From DQ towards DQG, one inequality at a time: nitrosobenzene (C₆H₅NO), (8e, 8o)

The model geometry is planar Cs, with these bond lengths in Å: N–O 1.23; C1–N 1.40; C1–C2 1.40; C1–C6 1.40; C2–C3 1.38; C3–C4 1.39; C4–C5 1.39; C5–C6 1.38; C2–H1 1.08; C3–H2 1.08; C4–H3 1.08; C5–H4 1.08; C6–H5 1.08. Angles: C6–C1–C2 120°, N–C1–C2 116°, C3–C2–C1 120°, C5–C6–C1 120°, O–N–C1 118°, H1–C2–C1 119°, H5–C6–C1 119°, H2–C3–C2 120°, H4–C5–C6 120°, H3–C4–C3 120°. Dihedral: O–N–C1–C2 180°. H is the Coulomb Hamiltonian of 8 electrons in the 8 natural orbitals of a ¹A′ CASSCF/6-31G solution, with 24 inner orbitals (21 a′, 3 a″) kept full. This finite model is defined by its integrals in double precision, and its lower bounds say nothing about the continuum.

Orbitals (Cs labels; main atomic weights):
1 (a′): on N; N 2s 55%, N 2p 27%
2 (a′): σ(C5–C6, C6–H5); C6 2s 28%, C5 2p 27%, C6 2p 22%
3 (a′): σ(C5–C6, C6–H5); C6 2p 53%, H5 1s 26%
4 (a″): π(C5–C6); C6 2p 43%, C5 2p 41%
5 (a″): π*(C5–C6); C6 2p 47%, C5 2p 37%
6 (a′): σ*(C5–C6, C6–H5); C6 2s 34%, H5 1s 32%, C6 2p 12%
7 (a′): σ*(C5–C6, C6–H5); C6 2p 42%, H5 1s 23%, C5 2p 17%
8 (a″): π*(N–O); N 2p 57%, O 2p 32%

The determinant Φ with occupations |22220000⟩ lies at −359.1911 hartree. E is H's lowest singlet eigenvalue, in millihartree (mEh) from there, and −E will be called the correlation energy. Starting from the DQ lower bound, how much does each short violated inequality of type G buy?

Energy bounds are rounded outwards (lower ones down, upper ones up). The gaps and percentages that follow come from the printed numbers.

⟨H⟩ is linear in the one- and two-electron density matrices (the moments), so its minimum under conditions that every state obeys is a lower bound, here certified in interval arithmetic. The minimizing moments are called the optimum. With annihilators a, occupations n = a†a and their total N, ⟨B†B⟩ ≥ 0 for any linear combination B of monomials aa (D), a†a† (Q) or a†a (G). The moments are spin-invariant, and obey the sum rules ⟨X(N − 8)⟩ = ⟨XS_z⟩ = 0 for X = 1 or a†a.

Full CI (900 ¹A′ functions) gives a state Ψ with the leading weights |22220000⟩ 0.956, |22202000⟩ 0.014, |02220002⟩ 0.0050, |22111010⟩ 0.0044, |21211100⟩ 0.0043, |21120110⟩ 0.0041 and occupations 1.989, 1.983, 1.980, 1.959, 0.042, 0.019, 0.018, 0.011. Ψ proves E ≤ −69.59 and is numerically exact, so a lower bound's gap to that is its own slack. DQ gives E ≥ −400.5, a gap of 476% of the correlation energy, and DQG gives E ≥ −74.26 (6.7%, in 0.2 s). Each step below finds a few monomials that expose a violation in the last optimum, imposes the condition on all their combinations (a small block of its matrix), and minimizes again. Progress is given as a share of the way from DQ to DQG. Moments are uncertified, and those of the DQ optimum include the occupations 1.001, 1.597, 1.596, 1.592, 0.429, 0.403, 0.403, 0.979.

Step 1. The optimum violates G on orbitals 1 [on N], 3 [σ(C5–C6, C6–H5)] and 7 [σ*(C5–C6, C6–H5)]. Take B₁ = a†₁↑a₃↓ and B₂ = a†₁↑a₇↓.
rounded mean of | Ψ | DQ
B₁†B₁ = (1−n₁↑)n₃↓ = n₃↓ − n₁↑n₃↓ | 0.005 | 0.320
B₂†B₂ = (1−n₁↑)n₇↓ = n₇↓ − n₁↑n₇↓ | 0.000 | −0.066
B₁†B₂ = (1 − n₁↑)a†₃↓a₇↓ | 0.000 | −0.305
The last column's −0.066 for B₂ is already impossible, and the cross term makes it worse. For B = B₁ + B₂, ⟨B†B⟩ = 0.320 − 0.066 − 2×0.305 = −0.356, against 0.005 in Ψ. Then E ≥ −398.3, up by 2.2, and 0.7% of the way.

Step 2. The optimum violates G on orbitals 1 [on N], 2 [σ(C5–C6, C6–H5)] and 6 [σ*(C5–C6, C6–H5)]. Take B₁ = a†₁↑a₂↓ and B₂ = a†₁↑a₆↓.
rounded mean of | Ψ | after step 1
B₁†B₁ = (1−n₁↑)n₂↓ = n₂↓ − n₁↑n₂↓ | 0.006 | 0.213
B₂†B₂ = (1−n₁↑)n₆↓ = n₆↓ − n₁↑n₆↓ | 0.000 | −0.044
B₁†B₂ = (1 − n₁↑)a†₂↓a₆↓ | 0.000 | 0.319
The last column's −0.044 for B₂ is already impossible, and the cross term makes it worse. For B = B₁ − B₂, ⟨B†B⟩ = 0.213 − 0.044 − 2×0.319 = −0.469, against 0.006 in Ψ. Then E ≥ −396.1, up by 2.2, and 1.3% of the way.

Step 3. The optimum violates G on orbitals 7 [σ*(C5–C6, C6–H5)] and 8 [π*(N–O)]. For B = a†₈↑a₇↓, B†B = n₇↓(1−n₈↑) = n₇↓ − n₇↓n₈↑ has the mean 0.009 in Ψ, but −0.159 in that optimum. Then E ≥ −393.2, up by 2.9, and 2.2% of the way.

Step 4. The optimum violates G on orbitals 5 [π*(C5–C6)], 7 [σ*(C5–C6, C6–H5)] and 8 [π*(N–O)]. Take B₁ = a†₅↑a₇↓ and B₂ = a†₈↑a₇↓.
rounded mean of | Ψ | after step 3
B₁†B₁ = (1−n₅↑)n₇↓ = n₇↓ − n₅↑n₇↓ | 0.007 | 0.022
B₂†B₂ = n₇↓(1−n₈↑) = n₇↓ − n₇↓n₈↑ | 0.009 | 0.000
B₁†B₂ = −n₇↓a†₈↑a₅↑ | 0.000 | 0.142
In the last column B₂ has a mean square of about zero, which by Cauchy–Schwarz leaves no room for such a cross term. For B = B₁ − B₂, ⟨B†B⟩ = 0.022 + 0.000 − 2×0.142 = −0.262, against 0.016 in Ψ. Then E ≥ −389.8, up by 3.4, and 3.3% of the way.

Step 5. The optimum violates G on orbitals 2, 3 [σ(C5–C6, C6–H5)] and 8 [π*(N–O)]. Take B₁ = a†₂↑a₈↓ and B₂ = a†₃↑a₈↓.
rounded mean of | Ψ | after step 4
B₁†B₁ = (1−n₂↑)n₈↓ = n₈↓ − n₂↑n₈↓ | 0.000 | −0.060
B₂†B₂ = (1−n₃↑)n₈↓ = n₈↓ − n₃↑n₈↓ | 0.000 | −0.072
B₁†B₂ = −n₈↓a†₃↑a₂↑ | 0.000 | −0.186
The last column's −0.072 for B₂ is already impossible, and the cross term makes it worse. For B = B₁ + B₂, ⟨B†B⟩ = −0.060 − 0.072 − 2×0.186 = −0.504, against 0.000 in Ψ. Then E ≥ −387.5, up by 2.3, and 4.0% of the way.

Step 6. The optimum violates G on orbitals 1 [on N] and 2 [σ(C5–C6, C6–H5)]. For B = a†₂↑a₁↓, B†B = n₁↓(1−n₂↑) = n₁↓ − n₁↓n₂↑ has the mean 0.008 in Ψ, but −0.165 in that optimum. Then E ≥ −380.1, up by 7.4, and 6.3% of the way.

Step 7. The optimum violates G on orbitals 1 [on N] and 2, 3 [σ(C5–C6, C6–H5)]. Take B₁ = a†₃↑a₁↓ and B₂ = a†₂↑a₁↓.
rounded mean of | Ψ | after step 6
B₁†B₁ = n₁↓(1−n₃↑) = n₁↓ − n₁↓n₃↑ | 0.010 | 0.020
B₂†B₂ = n₁↓(1−n₂↑) = n₁↓ − n₁↓n₂↑ | 0.008 | 0.000
B₁†B₂ = −n₁↓a†₂↑a₃↑ | 0.000 | −0.186
In the last column B₂ has a mean square of about zero, which by Cauchy–Schwarz leaves no room for such a cross term. For B = B₁ + B₂, ⟨B†B⟩ = 0.020 + 0.000 − 2×0.186 = −0.352, against 0.018 in Ψ. Then E ≥ −366.2, up by 13.9, and 11% of the way.

Step 8. The optimum violates G on orbitals 1 [on N], 4 [π(C5–C6)] and 5 [π*(C5–C6)]. Take B₁ = a†₁↑a₄↓ and B₂ = a†₁↑a₅↓.
rounded mean of | Ψ | after step 7
B₁†B₁ = (1−n₁↑)n₄↓ = n₄↓ − n₁↑n₄↓ | 0.005 | 0.279
B₂†B₂ = (1−n₁↑)n₅↓ = n₅↓ − n₁↑n₅↓ | 0.000 | −0.058
B₁†B₂ = (1 − n₁↑)a†₄↓a₅↓ | 0.000 | 0.321
The last column's −0.058 for B₂ is already impossible, and the cross term makes it worse. For B = B₁ − B₂, ⟨B†B⟩ = 0.279 − 0.058 − 2×0.321 = −0.421, against 0.005 in Ψ. Then E ≥ −363.7, up by 2.5, and 11% of the way.

Step 9. The optimum violates G on orbitals 1 [on N], 5 [π*(C5–C6)], 6 [σ*(C5–C6, C6–H5)] and 8 [π*(N–O)]. Take B₁ = a†₁↑a₅↓ and B₂ = a†₈↑a₆↓.
rounded mean of | Ψ | after step 8
B₁†B₁ = (1−n₁↑)n₅↓ = n₅↓ − n₁↑n₅↓ | 0.000 | 0.096
B₂†B₂ = n₆↓(1−n₈↑) = n₆↓ − n₆↓n₈↑ | 0.010 | −0.022
B₁†B₂ = a†₅↓a₁↑a†₈↑a₆↓ = a†₅↓a†₈↑a₆↓a₁↑ | 0.000 | 0.168
The last column's −0.022 for B₂ is already impossible, and the cross term makes it worse. For B = B₁ − B₂, ⟨B†B⟩ = 0.096 − 0.022 − 2×0.168 = −0.262, against 0.010 in Ψ. Then E ≥ −362.8, up by 0.9, and 12% of the way.

Step 10. The optimum violates G on orbitals 2 [σ(C5–C6, C6–H5)], 6 [σ*(C5–C6, C6–H5)] and 8 [π*(N–O)]. Take B₁ = a†₈↑a₂↓ and B₂ = a†₈↑a₆↓.
rounded mean of | Ψ | after step 9
B₁†B₁ = n₂↓(1−n₈↑) = n₂↓ − n₂↓n₈↑ | 0.986 | 0.311
B₂†B₂ = n₆↓(1−n₈↑) = n₆↓ − n₆↓n₈↑ | 0.010 | 0.010
B₁†B₂ = (1 − n₈↑)a†₂↓a₆↓ | 0.000 | 0.216
In the last column the cross term's size exceeds the Cauchy–Schwarz limit √(0.311×0.010) = 0.056. For B = B₁ − 2B₂, ⟨B†B⟩ = 0.311 + 4×0.010 − 4×0.216 = −0.513, against 1.026 in Ψ. Then E ≥ −359.2, up by 3.6, and 13% of the way.

Some later steps, taken in the same way:
step | type | the block's lowest eigenvalue | E ≥ | of the way | gap over −E
15 | G | −0.12 | −349.3 | 16% | 402%
20 | G | −0.063 | −345.2 | 17% | 396%
30 | G | −0.028 | −325.9 | 23% | 368%
40 | G | −0.039 | −320.6 | 24% | 361%

At step 10, withdrawing the block of step 1, 2, 3, 4, 5, 6, 7, 8, 9 or 10 would cost 10.5, 6.2, under 0.1, 1.8, 20.5, under 0.1, 7.8, 1.5, 0.3 or 3.6 mEh. After step 40, the whole matrix still has an eigenvalue of −1.1 in G.